The Neumann gap of a polyomino of 20 squares

· A · · · · ·
· B · · · · ·
· C D E · · ·
· F G H I · ·
J K L M N O P
Q R S T · · ·

With ∂ψ/∂n = 0 on the boundary of these 20 unit squares, the continuum −∇² has λ₁ = 0. Bound λ₂. Does the Payne–Weinberger bound for convex regions survive?

Bounds are rounded outwards (lower ones down, upper ones up). Widths come from the printed bounds.

Let m be the mean of ψ on a square. Over adjacent pairs, Σ(m − m′)² ≤ ∫|∇ψ|², and the variance within the squares is at most ∫|∇ψ|²/π². Adding the variances between and within them gives 1/λ₂ ≤ 1/a + 1/π², where a is the gap of the squares' graph Laplacian.

Dropping CF, EH, KL, LM, MN, QR, RS and ST leaves a tree. Join every pair of squares by its path. By Cauchy–Schwarz, 20/a is at most the largest total length of the paths through one link.

link | smaller side | sizes | each side's summed distances to it | total length
GH | HIMNOPT | 7, 13 | 13, 28 | 7×13 + 13×13 + 7×28 = 456
FG | FJKQR | 5, 15 | 8, 35 | 5×15 + 15×8 + 5×35 = 370
DG | ABCDE | 5, 15 | 7, 36 | 5×15 + 15×7 + 5×36 = 360
HI | INOP | 4, 16 | 6, 44 | 4×16 + 16×6 + 4×44 = 336
FK | JKQR | 4, 16 | 4, 50 | 4×16 + 16×4 + 4×50 = 328
IN | NOP | 3, 17 | 3, 60 | 3×17 + 17×3 + 3×60 = 282
CD | ABC | 3, 17 | 3, 52 | 3×17 + 17×3 + 3×52 = 258
NO | OP | 2, 18 | 1, 77 | 2×18 + 18×1 + 2×77 = 208
BC | AB | 2, 18 | 1, 69 | 2×18 + 18×1 + 2×69 = 192
JK | JQ | 2, 18 | 1, 67 | 2×18 + 18×1 + 2×67 = 188
HM | MT | 2, 18 | 1, 51 | 2×18 + 18×1 + 2×51 = 156
GL | LS | 2, 18 | 1, 45 | 2×18 + 18×1 + 2×45 = 144
OP | P | 1, 19 | 0, 95 | 19 + 95 = 114
AB | A | 1, 19 | 0, 87 | 19 + 87 = 106
JQ | Q | 1, 19 | 0, 85 | 19 + 85 = 104
KR | R | 1, 19 | 0, 69 | 19 + 69 = 88
MT | T | 1, 19 | 0, 69 | 19 + 69 = 88
LS | S | 1, 19 | 0, 63 | 19 + 63 = 82
DE | E | 1, 19 | 0, 57 | 19 + 57 = 76

So a ≥ 5/114 and λ₂ ≥ 0.0436. The full Laplacian has the diagonal (1, 2, 3, 3, 2, 3, 4, 4, 2, 2, 4, 4, 4, 3, 2, 1, 2, 3, 3, 2). With 0.196 taken off it, the pivots are 0.804, 0.560, 1.02, 1.82, 1.26, 1.06, 0.057, −79.1, 1.82, 1.80, 4.36, 4.31, 3.60, 1.89, 1.28, 0.020, 1.11, 0.908, 1.36, 0.0063. Only H's is negative, so a > 0.196 and λ₂ ≥ 0.192. From above, try a bilinear ψ with these corner values:

  · −18 −18   ·   ·   ·   ·   ·
  · −16 −16   ·   ·   ·   ·   ·
  · −11  −9  −2   0   ·   ·   ·
  ·  −6  −5  −1   3   6   ·   ·
 −3  −3  −2   1   5  10  18  20
 −3  −2  −1   2   5  12  17  20
 −3  −2   0   2   3   ·   ·   ·

Summed from A to T, ∫|∇ψ|² = (24 + 226 + 136 + 228 + 82 + 60 + 112 + 120 + 154 + 4 + 12 + 60 + 76 + 226 + 264 + 40 + 6 + 16 + 40 + 34)/6 = 320, ∫ψ² = (10416 + 6196 + 2230 + 762 + 40 + 606 + 166 + 204 + 1372 + 274 + 150 + 30 + 418 + 2416 + 7440 + 12676 + 228 + 64 + 40 + 340)/36 = 3839/3 and ∫ψ = −1/4. Without its mean, ψ gives λ₂ ≤ 0.251. On triangles of diameter h, Crouzeix–Raviart elements with Liu's correction, and conforming linear ones, give these lower and upper bounds:

h | edges | lower | upper | width/upper | time
1 | 133 | 0.209 | 0.249 | 16% | 10 ms
1/2 | 506 | 0.219 | 0.235 | 6.8% | 20 ms
1/4 | 1972 | 0.2237 | 0.2295 | 2.5% | 50 ms
1/8 | 7784 | 0.2254 | 0.2277 | 1.0% | 0.3 s (also bounding λ₃ to λ₆)

The farthest corners are 6 apart across and 5 in height. For a convex region, Payne and Weinberger would give λ₂ ≥ π²/61 ≥ 0.161. Here it happens to hold, since λ₂ ≥ 0.2254.